Lehmann's bounds on three ³Σu⁺ levels of H₅³⁺ (line, R = 2 bohr)

Two electrons move in the continuum around fixed nuclei: H(1), H(2), H(3), H(4) and H(5) lie on a line in that order, with spacing R, where R = 2. In atomic units Ĥ = h₁ + h₂ + 1/r₁₂, with h = −∇²/2 − 1/r_H(1) − 1/r_H(2) − 1/r_H(3) − 1/r_H(4) − 1/r_H(5). Energies omit the nuclear repulsion, 4·1/2 + 3·1/4 + 2·1/6 + 1/8 ≈ 3.208. The point group is D∞h, of whose rotations about the z axis only multiples of 45° are used to sort the states. In the sector ³Σu⁺ (transforming like z), the levels are E₀ ≤ E₁ ≤ …, with each multiplet counted once. Enclose the lowest few together.

Energy bounds are rounded outwards (lower ones and ρ down, upper ones up), and certified gaps are rounded up. Heights above E₀ and their percentages come from the printed bounds.

The states of h below −0.631 are counted by the eigenvalues above 1 of its Birman–Schwinger kernel. Expanding that in 1425 Sturmians, with a bound on the rest, shows that eigenvalue number 24 is at most 0.982, so there are only 23: 5×σg + 4×σu + 3×πu + 2×πg + δg + δu. Gaussian orbitals |i⟩ approximate those, and 2×σg + 2×σu + πu + πg more allow for correlation. Bounds on their residuals prove h ≥ Σ eᵢ|i⟩⟨i| − 0.631(1 − P), where P projects on all 31. These are the main ones used below, with their radius about the centre of charge, their mean inverse distance from each kind of centre (which shows where they sit) and their e:

orbital | √⟨r²⟩ | ⟨1/r_H(1)⟩ | ⟨1/r_H(2)⟩ | ⟨1/r_H(3)⟩ | e
1σg | 1.83 | 0.29 | 0.60 | 0.90 | −2.0699
1σu | 2.71 | 0.39 | 0.68 | 0.45 | −1.8537
2σg | 3.18 | 0.49 | 0.47 | 0.59 | −1.6107
2σu | 3.81 | 0.56 | 0.42 | 0.35 | −1.3293
3σg | 3.7 | 0.46 | 0.51 | 0.51 | −1.1177
4σg | 3.5 | 0.22 | 0.32 | 0.40 | −0.9930
3σu | 4.5 | 0.25 | 0.29 | 0.26 | −0.8288

Without repulsion a configuration has its bare energy, the sum of its e. A state with an electron outside P is only known to lie above −2.0699 − 0.631 = −2.7009, a ceiling on every bound from these orbitals. Bazley's projection restores part of the repulsion: by Cauchy–Schwarz, 1/r₁₂ is at least the operator that is (Q r₁₂ Q)⁻¹ on a set Q of configurations and 0 elsewhere, so that replacement lowers every level.

Alone in Q, a configuration is lifted by 1/⟨r₁₂⟩, which is less than its true ⟨1/r₁₂⟩, while the others stay at their bare energies. The lowest few are:

sector | configuration | bare | ⟨r₁₂⟩ | bare + 1/⟨r₁₂⟩ | ⟨1/r₁₂⟩
³Σu⁺ | 1σg 1σu | −2.0699 − 1.8537 = −3.9236 | 3.670 | −3.65 | 0.317
³Σu⁺ | 1σu 2σg | −1.8537 − 1.6107 = −3.4644 | 4.611 | −3.25 | 0.285
³Σu⁺ | 1σg 2σu | −2.0699 − 1.3293 = −3.3992 | 3.907 | −3.14 | 0.310
³Σu⁺ | 1σu 3σg | −1.8537 − 1.1177 = −2.9714 | 4.080 | −2.73 | 0.323
³Σu⁺ | 2σg 2σu | −1.6107 − 1.3293 = −2.9400 | 5.310 | −2.75 | 0.268
³Σu⁺ | 1σg 3σu | −2.0699 − 0.8288 = −2.8987 | 4.566 | −2.68 | 0.255
³Σu⁺ | 1σu 4σg | −1.8537 − 0.9930 = −2.8467 | 4.198 | −2.61 | 0.276

That projection supplies a ρ ≤ Eₙ. Take the lowest n Ritz functions ψ of K correlated Gaussians, with upper bounds λ and residuals r = (Ĥ − λ)ψ. If their matrix of (Ĥ − x)(Ĥ − ρ) has k negative eigenvalues, then at least k levels lie between x and ρ, so Eₙ₋ₖ > x. That is Lehmann's bound. Even with half its kinetic energy, h is certified to stay above −3. So with T the electrons' kinetic energy and any s > 0, Ĥ + c ≥ (T + s)/2 for c = 6 + s/2. Dividing the product by Ĥ + c gives a weighted bound, in which (ρ + c)μ takes the place of ‖r‖² when x is near λ, for a certified μ ≥ 2⟨r|(T + s)⁻¹|r⟩. For comparison, "one by one" estimates the gap from applying that to single functions from the top down, each taking as its ρ the better of the result for the level above and Bazley's bound on it.

³Σu⁺ has 7·6 (σg⊗σu) + 4·3 (πu⊗πg) + 1·1 (δg⊗δu) = 55 configurations. With Q made from the lowest orbitals:

orbitals | size of Q | E₀ ≥ | E₁ ≥ | E₂ ≥ | E₃ ≥
2 | 1 | −3.6511 | −3.4644 | −3.3992 | −2.9714
3 | 2 | −3.6421 | −3.3992 | −3.2191 | −2.9714
4 | 4 | −3.6382 | −3.2082 | −3.1250 | −2.9714
7 | 6 | −3.6375 | −3.2026 | −3.1206 | −2.8987
11 | 13 | −3.6365 | −3.2021 | −3.1198 | −2.7441
23 | 27 | −3.6358 | −3.2001 | −3.1145 | −2.7258
27 | 39 | −3.6353 | −3.1987 | −3.1118 | −2.7211
31 | 55 | −3.6346 | −3.1970 | −3.1099 | −2.7171

Take n = 3, ρ = −2.718, s = 1 and c = 6.5. In brackets is each Ritz value's gap to its weighted lower bound, with both rounded outwards:

K | λ₀ | λ₁ | λ₂ | seconds
6 | −3.582 (0.973) | −3.060 (1.022) | −2.993 (0.914) | 0.3
12 | −3.611 (0.199) | −3.159 (0.534) | −3.062 (0.538) | 0.7
24 | −3.6263 (0.0511) | −3.183 (0.156) | −3.093 (0.193) | 1.5
48 | −3.6309 (0.0114) | −3.1907 (0.0334) | −3.1025 (0.0527) | 5.2
96 | −3.6319 (0.0018) | −3.1923 (0.0051) | −3.1047 (0.0084) | 17
192 | −3.63210 (0.00020) | −3.19260 (0.00056) | −3.10508 (0.00085) | 62

At K = 192, the certified gaps compare with the estimates from the matrix's diagonal alone:

level | ‖r‖²/(ρ − λ) | unweighted gap | μ(ρ + c)/(ρ − λ) | weighted gap | one by one
E₀ | 0.0453/0.91410 ≈ 0.050 | 0.050 | 4.69×10⁻⁵·3.782/0.91410 ≈ 0.00019 | 0.00020 | 0.00035
E₁ | 0.0538/0.47460 ≈ 0.11 | 0.12 | 6.94×10⁻⁵·3.782/0.47460 ≈ 0.00055 | 0.00056 | 0.0027
E₂ | 0.0548/0.38708 ≈ 0.14 | 0.15 | 8.60×10⁻⁵·3.782/0.38708 ≈ 0.00084 | 0.00085 | 0.00084

level | leading configurations (uncertified) | best enclosure | height above E₀
E₀ | 1σg 1σu 95% | [−3.63230, −3.63210] | —
E₁ | 1σu 2σg 87% | [−3.19316, −3.19260] | [0.43894, 0.43970] (±0.086%)
E₂ | 1σg 2σu 91% | [−3.10593, −3.10508] | [0.52617, 0.52722] (±0.10%)